Error bounds on the dipole moment μ_z of nitrogen dioxide

Nitrogen dioxide, NO₂, lies in the yz plane, with z pointing from N along the bisector of its two equal bonds. It has N–O = 1.19 Å and ∠ONO = 135°. Ĥ is the Coulomb Hamiltonian of 17 electrons (6 more are frozen) in 11 orbitals: 3a₁² 2b₂² 4a₁² 5a₁² 3b₂² 1b₁² 4b₂² 1a₂² 6a₁¹ of Hartree–Fock (ROHF) in cc-pVDZ, and the lowest 2 of the 3 virtual combinations closest to the STO-3G space. Its rounded integrals define a finite-basis problem, not the continuum one. Energies are in mEh, with totals counted from E(ROHF) = −204.041 Eh. The spin-averaged Fock levels are 3a₁ −1663 (57% on O), 2b₂ −1483 (67% on O), 4a₁ −912 (81% on O), 5a₁ −776 (60% on O), 3b₂ −773 (83% on O), 1b₁ −756 (53% on O), 4b₂ −544 (100% on O), 1a₂ −521 (100% on O), 6a₁ −223 (51% on N), 2b₁ 139 (53% on N) and 7a₁ 586 (52% on O). Percentages are uncertified weights of orbitals on sets of like atoms and, below, of vectors in excitations i → a of the ROHF determinant (only the largest are listed).

ψ is the lowest of 1391 ²A₁ states (in C₂v), and A is the dipole moment μ_z, Σqz over all charges q, about the centre of nuclear charge (in D). Operators are projected on these states. Enclose ⟨A⟩ in ψ from the means E, a and standard deviations σ, Δ of Ĥ, A in trial states φ: configuration interaction truncated by excitation rank. A sharp floor under the second level may be used. Bounds are rounded outwards. Widths are taken from the printed bounds; other table entries, intermediate steps and diagnostics use unrounded values.

As an exception, ratios quoted in the text come from the printed numbers. Bounds on sin θ are rounded up, and the worst-case cos θ down.

The one-electron matrix of A has the rounded eigenvalues −2.42, −2.26, −0.7 (×2), −0.57, −0.1, −0.09, 0.9, 1.2, 1.51, 3.51, and the frozen electrons add 0.38. Filling the unrounded ones from either end with 9 up spins and 8 down spins gives A₋ = −10.3 ≤ A ≤ A₊ = 11.1. Shell by shell, ROHF gives 0.380 (frozen electrons) + 2×0.135 (3a₁) + 2×0.068 (2b₂) − 2×0.554 (4a₁) + 2×0.616 (5a₁) − 2×0.781 (3b₂) + 2×0.272 (1b₁) − 2×0.439 (4b₂) − 2×0.570 (1a₂) + 1.350 (6a₁) ≈ −0.78. The determinant's Δ² = 1.87² (4a₁ → 6a₁) + 2×1.10² (1b₁ → 2b₁) + 1.37² (5a₁ → 6a₁) + 2×0.355² (5a₁ → 7a₁) + … ≈ 2.84², and its σ² = 471² is 8.5% 1a₂² → 2b₁², 7.8% 1b₁² → 2b₁² and 7.0% 3a₁ 1b₁ → 2b₁ 7a₁. The second ²A₁ level (69% 5a₁ → 6a₁), rounded down, is β = 190. A verified Cholesky factorization of Ĥ − β plus a rank-one term proves that only ψ lies below it (this step needs the whole matrix, and is not timed below).

Write ψ = φ cos θ + χ sin θ, with χ ⊥ φ. Any admixture of levels above β adds to the spread of φ's energy, so (Temple, Eckart) tan θ ≤ σ/(β − E), which for CISD is 197.0/(190 + 114.3): at worst, sin θ = 0.5435 and cos θ = 0.8394. If B ⪰ 0 has mean b in φ, Cauchy–Schwarz gives ⟨B⟩ ≥ ⟨ψ|B|φ⟩²/b ≥ (b cos θ − Δ sin θ)²/b for a positive bracket (Weinhold). Here a = −0.41 and Δ = 2.596. For B = A + 10.3 the bracket is 9.89×0.8394 − 2.596×0.5435 = 6.89, so ⟨A⟩ ≥ −10.3 + 6.89²/9.89 ≈ −5.5. For B = 11.1 − A the bracket is 11.51×0.8394 − 2.596×0.5435 = 8.25, so ⟨A⟩ ≤ 11.1 − 8.25²/11.51 ≈ 5.2.

The same steps for each trial state, with the milliseconds taken to find it, give:
φ | dimension | ms | E | σ | a | Δ | sin θ ≤ | lower | upper
ROHF | 1 | <0.1 | 0.0 | 471 | −0.78 | 2.84 | 0.928 | A₋ | 10.9
CIS | 13 | 0.2 | −1.2 | 469 | −0.78 | 2.84 | 0.927 | A₋ | 10.9
CISD | 123 | 0.9 | −114.3 | 197 | −0.41 | 2.60 | 0.544 | −5.5 | 5.2
CISDT | 534 | 14 | −126.6 | 94.3 | −0.41 | 2.54 | 0.286 | −2.6 | 1.9
CISDTQ | 1133 | 130 | −129.1 | 34.1 | −0.40 | 2.53 | 0.107 | −1.1 | 0.3

Every interval contains the ROHF value, −0.78, so the direction of the correlation shift is not decided. The sign of ⟨A⟩ is left open. The width at CISDTQ is 3.7 times 0.379, the distance from ROHF's −0.776 to the uncertified true −0.397.

Diagonalization (uncertified) gives E₀ = −129.42 and ⟨A⟩ = −0.397, and locates the slack. For some of the trial states, the table compares the bound on sin θ that an exact E₀ would allow with the true value, and then shows what the error χ is made of and how much it changes ⟨A⟩:
φ | E − E₀ | Eckart's √((E − E₀)/(β − E₀)) | true sin θ | χ | unsigned cosine of χ and (A − a)φ | linear term, sin 2θ ⟨χ, Aφ⟩ | ⟨A⟩ − a
CISD | 15 | 0.22 | 0.097 | 69% triples | 0.0036 | −0.0018 | 0.0079
CISDT | 2.8 | 0.095 | 0.032 | 88% quadruples | 0.082 | 0.013 | 0.015
CISDTQ | 0.28 | 0.030 | 0.0086 | 92% 5-fold excitations | 0.044 | 0.0019 | 0.0021

At CISDT, the bound on sin θ is 8.9 times the truth: it allows for an error only 319 above E₀, while the root-mean-square excitation is 2950. For CISDT, (A − a)φ is 90% singles and χ mainly quadruples, and taking the two as parallel overstates the linear term 12-fold.

With CISDTQ's sin θ ≤ 0.107, other observables are bounded too:
observable | range | ROHF | a | Δ | lower | upper
kinetic energy, ½Σp² over the 17 active electrons (in Eh) | [41.5, 52.3] | 42.72 | 42.90 | 1.45 | 42.59 | 43.31
quadrupole moment Θ_xx, ½Σq(3x² − r²) over all charges q, about the centre of nuclear charge (in ea₀²) | [−10.1, 8.3] | 1.7 | 1.5 | 2.16 | 0.8 | 2.1

Varying N–O, with new orbitals, CISDTQ gives:
N–O | β − E | σ | sin θ ≤ | range | a | Δ | lower | upper
1.00 Å | 518 | 18.0 | 0.0348 | [−9.6, 10.7] | −0.46 | 2.40 | −0.64 | −0.28
1.19 Å | 319 | 34.1 | 0.107 | [−10.3, 11.1] | −0.4 | 2.53 | −1.1 | 0.3
1.40 Å | 178 | 47.1 | 0.256 | [−11, 11.8] | −0.2 | 2.65 | −2.3 | 1.9
1.60 Å | 102 | 29.5 | 0.278 | [−11.2, 13.3] | −0.1 | 2.74 | −2.4 | 2.4
1.90 Å | 85 | 4.94 | 0.0581 | [−11.6, 15.9] | −0.50 | 2.66 | −0.85 | −0.13